The spinless Salpeter equation for two massless quarks in the Cornell potential

In the continuum in three dimensions (ħ = c = 1, r in GeV⁻¹), H = 2|p| + V(r), with V = −0.4/r + 0.2r. Bound the lowest level E for ℓ = 0, 1 and 2. Gaps are relative to the kinetic energy.

Bounds are rounded outwards (lower ones down, upper ones up). Gaps and other percentages come from the printed numbers.

Two local substitutes for the root give lower bounds. One is Herbst's inequality, which in the sector ℓ is |p| ≥ C/r with C = 2Γ(ℓ/2 + 1)²/Γ(ℓ/2 + ½)². The other uses that the square root is operator monotone: for any φ(r), p² ≥ M = φ′ + (2ℓ + 2)φ/r − φ², so H ≥ V + 2√M if M ≥ 0. From above, the root lies below each tangent (p² + μ²)/(2μ), which gives a Schrödinger operator, and Ritz's method can take it exactly in momentum space. All bounds are proved in interval arithmetic. Brackets show the gap to the best bound on the other side.

For ℓ = 0, where the kinetic energy is about 0.807 (uncertified):
- With C = 2/π, V + 2C/r ≥ 0.8358, with its minimum at r ≈ 2.1, so E ≥ 0.835 (51%).
- φ = 0.5/r gives M = 0.25/r² and E ≥ 0.692 (68%), tightest at r ≈ 1.7.
- φ = 0.07/r + 0.9r/(4 + r²) gives M = 0.0651/r² + 2.574/(4 + r²) − 2.61r²/(4 + r²)² and E ≥ 0.981 (33%), tightest at r ≈ 2.9.
- The best φ solves a Klein–Gordon problem: a validated node count shows p² ≥ max(1.085 − V, 0)²/4, so E ≥ 1.085 (20%).
- The tangent μ = 0.41 adds 0.41 to the level of p²/0.41 + V, at most 0.9249, so E ≤ 1.335 (31%).
- The radial function e^(−0.48r) has ⟨V⟩ ≈ 0.4330 and ⟨p²⟩ = 0.2304, so Jensen's inequality would put its kinetic term below 0.9600. Its momentum density, ∝ p²/(p² + 0.2304)⁴, gives about 0.8149, so E ≤ 1.248 (20%).
- Polynomials of 4, 6 and 8 terms times e^(−0.8r) give E ≤ 1.24495, 1.24436 and 1.24427 (1 s).
So 1.085 ≤ E ≤ 1.24427, a gap of 20%. The last Ritz step gained under 0.1% of that.

For ℓ = 1, where the kinetic energy is about 1.00 (uncertified):
- With C = π/2, V + 2C/r ≥ 1.48, with its minimum at r ≈ 3.7, so E ≥ 1.48 (31%).
- φ = 1.5/r gives M = 2.25/r² and E ≥ 1.44 (35%), tightest at r ≈ 3.6.
- φ = 0.4/r + 0.15r e^(−0.2r) gives M = 1.04/r² + 0.63e^(−0.2r) − 0.03r e^(−0.2r) − 0.0225r²e^(−0.4r) and E ≥ 1.63 (16%), tightest at r ≈ 3.7.
- φ = 1/r + 0.126r e^(−0.2r) − 1.1r e^(−r) gives M = 2/r² + 0.378e^(−0.2r) − 0.0252r e^(−0.2r) − 0.015876r²e^(−0.4r) − 3.3e^(−r) + 1.1r e^(−r) + 0.2772r²e^(−1.2r) − 1.21r²e^(−2r) and E ≥ 1.688 (9.8%), tightest at r ≈ 1.9 and 4.6.
- The best φ gives E ≥ 1.740 (4.6%).
- The tangent μ = 0.51 adds 0.51 to the level of p²/0.51 + V, at most 1.3413, so E ≤ 1.852 (11%).
- The radial function r e^(−0.56r) has ⟨V⟩ = 2733/3500 ≈ 0.7809 and ⟨p²⟩ = 0.3136, so Jensen's inequality would put its kinetic term below 1.1200. Its momentum density, ∝ p⁴/(p² + 0.3136)⁶, gives about 1.0141, so E ≤ 1.795 (5.5%).
- Polynomials of 4, 6 and 8 terms times r e^(−0.6r) give E ≤ 1.78646, 1.78639 and 1.78636 (1.1 s).
So 1.740 ≤ E ≤ 1.78636, a gap of 4.6%. The last Ritz step gained under 0.1% of that.

For ℓ = 2, where the kinetic energy is about 1.18 (uncertified):
- With C = 8/π, V + 2C/r ≥ 1.937, with its minimum at r ≈ 4.8, so E ≥ 1.93 (22%).
- φ = 2.5/r gives M = 6.25/r² and E ≥ 1.91 (24%), tightest at r ≈ 4.8.
- φ = 4.7/r − 5.1e^(−0.5r) gives M = 1.41/r² + 17.34e^(−0.5r)/r + 2.55e^(−0.5r) − 26.01e^(−r) and E ≥ 2.123 (5.8%), tightest at r ≈ 6.2.
- The best φ gives E ≥ 2.168 (2.0%).
- The tangent μ = 0.6 adds 0.6 to the level of p²/0.6 + V, at most 1.6452, so E ≤ 2.246 (6.6%).
- The radial function r² e^(−0.64r) has ⟨V⟩ = 12101/12000 ≈ 1.0084 and ⟨p²⟩ = 0.4096, so Jensen's inequality would put its kinetic term below 1.2800. Its momentum density, ∝ p⁶/(p² + 0.4096)⁸, gives about 1.1920, so E ≤ 2.201 (2.8%).
- Polynomials of 4, 6 and 8 terms times r² e^(−r) give E ≤ 2.19120, 2.19104 and 2.19103 (1.3 s).
So 2.168 ≤ E ≤ 2.19103, a gap of 2.0%. The last Ritz step gained under 0.1% of that.

The step from ℓ = 0 to ℓ = 1 is therefore between 0.49 and 0.71 GeV.